A moment bootstrap for the Hubbard model with correlated hopping on the triangular lattice at n = 1

Spin-½ electrons move on an infinite two-dimensional lattice. The bond vectors, in the lattice basis, are (1,0), (0,1), (1,1). Each site has six bonds.

  H = Σ_bonds [−t T_ij + κ(X_ij + X_ji)] + Σ_sites U d_i,

with T_ij = Σ_σ (c†_iσ c_jσ + h.c.), n_i = n_i↑ + n_i↓, d_i = n_i↑ n_i↓ and X_ij = Σ_σ (c†_iσ c_jσ + h.c.) n_i,−σ. Here t = 1, κ = 0.8 and U = 4. There is n = 1 electron per site, and e is the ground-state energy per site. Which families of operators raise the lower bound on e most?

Bounds on e are rounded outwards (lower ones down, upper ones up), and a tiny safety margin can shift even round values. Gaps and percentages come from the rounded bounds.

For any operators O_a, the matrix ⟨O_a† O_b⟩ is positive semidefinite. The expectation values (moments) of a ground state averaged over the symmetries of H obey this. So the least energy of all symmetric moments that do, and that have the given density, is a lower bound, which a sum of squares certifies. Sites are named by position, so 10 is the site at (1,0). The equation of motion
  [c↑(11), H] = −[c↑(00) + c↑(01) + c↑(10) + c↑(12) + c↑(21) + c↑(22)] + 0.8 n↓(00) c↑(00) + 0.8 n↓(01) c↑(01) + 0.8 n↓(10) c↑(10) + 4 n↓(11) c↑(11) + 0.8 n↓(12) c↑(12) + 0.8 n↓(21) c↑(21) + 0.8 n↓(22) c↑(22) + 0.8 [c†↓(00) + c†↓(01) + c†↓(10) + c†↓(12) + c†↓(21) + c†↓(22)] c↓(11) c↑(11) + 0.4 n(11) [c↑(00) + c↑(01) + c↑(10) + c↑(12) + c↑(21) + c↑(22)] − 0.8(S(11)·σ [c(00) + c(01) + c(10) + c(12) + c(21) + c(22)])↑
suggests which O to try, with S_i the spin at i and σ the Pauli matrices.

Positive density matrices on single bonds, kept throughout, give e ≥ −1.4001. At that optimum the amplitudes g = ⟨c†_i↑ c_j↑⟩ around a site have Σg² = 6 × 0.000² ≈ 0.000, within Pauli's limit ⟨n↑⟩(1 − ⟨n↑⟩) = 0.500 × 0.500 ≈ 0.250. Operators are taken from windows: those of radius 0 to 2, counted in bonds, around the site 00 hold 1, 7 and 19 sites. Taking as O every c_i and c†_i in the largest window gains nothing at this precision. That optimum has Σg² = 6 × 0.000² ≈ 0.000. The site is empty, spin up, spin down or doubly occupied with probabilities 0.250, 0.250, 0.250 and 0.250, for which Cauchy–Schwarz allows 0.250(√0.250 + √0.250)² ≈ 0.250. Adding b_iσ = (2n_i,−σ − 1)c_iσ gives −0.7566. With windows of radius 0, 1 and 2 this bound is −1.4001, −1.0314 and −0.7566.

Upper bounds come from trial states. Uncorrelated sites, filled at random so as to minimize just the on-site terms, have energy 0. A Hartree–Fock state in a tripled cell (local spins up to 0.46, hardly any net spin) gives e ≤ −0.0451. Separate strips holding 5/6 of the bonds, in matrix-product states of bond dimension 120, give e ≤ −0.1223. A gap is the distance from a lower bound to −0.1223, relative to the energy 0.1223 gained over the uncorrelated sites.

Each round now tries every remaining family and keeps the best. One-site operators fill the window of radius 2, and the others that of radius 1, which has 12 bonds. Here a pair i, j is a bond; a triple i, j, k is any three connected sites; l is two bonds from i; ñ_i = n_i − 1. Adjoints and all spin components are included. The 4-site ρ is the density matrix of the sites 00 01 10 11. A ground state also has ⟨[H, O]⟩ = 0, which is tried for number-conserving O of low degree whose equation needs no new moments. Each entry is the rise of the rounded lower bound, in percent of the distance 0.6343 from −0.7566 to the upper bound, and 0 stands for anything under 0.05.
family | new moments at first | round 1 | round 2 | round 3 | round 4 | round 5
{n_i, n_i², S_i, c†_i c_j} | 77 | 0 | 0 | 0 | 0 | 0
{c_i c_i, c_i c_j} | 30 | 0 | 0 | 0 | 0 | 0
ñ_i c_j | 54 | 20.1 | 6.1 | 4.6 | 4.3 | 1.3
S_i c_j | 64 | 32.2 | kept | kept | kept | kept
c†_i c_j c_j | 55 | 6.9 | 2.8 | 5.1 | kept | kept
S_i S_j | 16 | 0 | 0 | 0 | 0 | 0
{c†_i b_j, b†_i b_j} | 128 | 0 | 0 | 0 | 0 | 0
S_i b_j | 64 | 25.0 | 3.3 | 1.6 | 1.2 | 0.9
ñ_i b_j | 54 | 16.2 | 1.6 | 0.3 | 0.6 | 0.3
c†_i c_j c_k | 498 | 0.8 | 4.2 | 5.0 | 5.0 | kept
c†_i c_l | 24 | 0 | 0 | 0 | 0 | 0
c_i c_l | 15 | 0 | 0 | 0 | 0 | 0
4-site ρ | 261 | 31.1 | 7.3 | kept | kept | kept
⟨[H, O]⟩ = 0 | 0 | no equations | no equations | no equations | 0.1 | 0
Once S_i c_j is in, the gain from c†_i c_j c_k grows from 0.8% to 4.2%. Most of what 4-site ρ offered in round 1 is also supplied by S_i c_j. Most of what S_i b_j offered in round 1 is also supplied by S_i c_j.

In the ladder each row adds to those above it. The last columns are some uncertified means at one optimum. Sums and limits use their unrounded values.
added | moments | largest matrix | seconds for this solve alone | lower bound | gap | d_i | T_ij | X_ij | S_i·S_j | Σg² | its Cauchy–Schwarz limit
bonds only | 10 | 4 | <0.1 | −1.4001 | 1045% | 0.250 | 0.000 | −0.500 | 0.000 | 0.000 | 0.250
c_i | 17 | 19 | <0.1 | −1.4001 | 1045% | 0.250 | 0.000 | −0.500 | 0.000 | 0.000 | 0.250
b_i | 31 | 38 | <0.1 | −0.7566 | 519% | 0.218 | 0.170 | −0.233 | −0.080 | 0.011 | 0.246
S_i c_j | 95 | 62 | 0.2 | −0.5521 | 351% | 0.183 | 0.186 | −0.151 | −0.062 | 0.013 | 0.232
4-site ρ | 340 | 62 | 0.7 | −0.5057 | 313% | 0.168 | 0.173 | −0.137 | −0.106 | 0.011 | 0.223
c†_i c_j c_j | 393 | 86 | 0.9 | −0.4735 | 287% | 0.161 | 0.164 | −0.130 | −0.107 | 0.010 | 0.218
c†_i c_j c_k | 895 | 212 | 16 | −0.4416 | 261% | 0.150 | 0.161 | −0.116 | −0.097 | 0.010 | 0.210
ñ_i c_j | 965 | 236 | 14 | −0.4336 | 255% | 0.144 | 0.164 | −0.108 | −0.098 | 0.010 | 0.205

From the bound −0.4336 after round 5, leaving out c_i costs 0.1093; b_i costs 0.0735; S_i c_j costs 0.0557; c†_i c_j c_j costs 0.0220; 4-site ρ costs 0.0179; c†_i c_j c_k costs 0.0124; ñ_i c_j costs 0.0080.

The gap 0.3113 of the best bound splits among the terms of H by the difference of their uncertified means:
term | coefficient per site | mean in the bound | in the best trial state | part of the gap
d_i | 4 | 0.1440 | 0.0688 | −0.301
T_ij | −3 | 0.1636 | 0.1003 | 0.190
X_ij | 4.8 | −0.1081 | −0.0201 | 0.422

Result: −0.4336 ≤ e ≤ −0.1223, a gap of 255%. The best mean-field energy found, −0.0451, is too high by 0.0772 to 0.3885.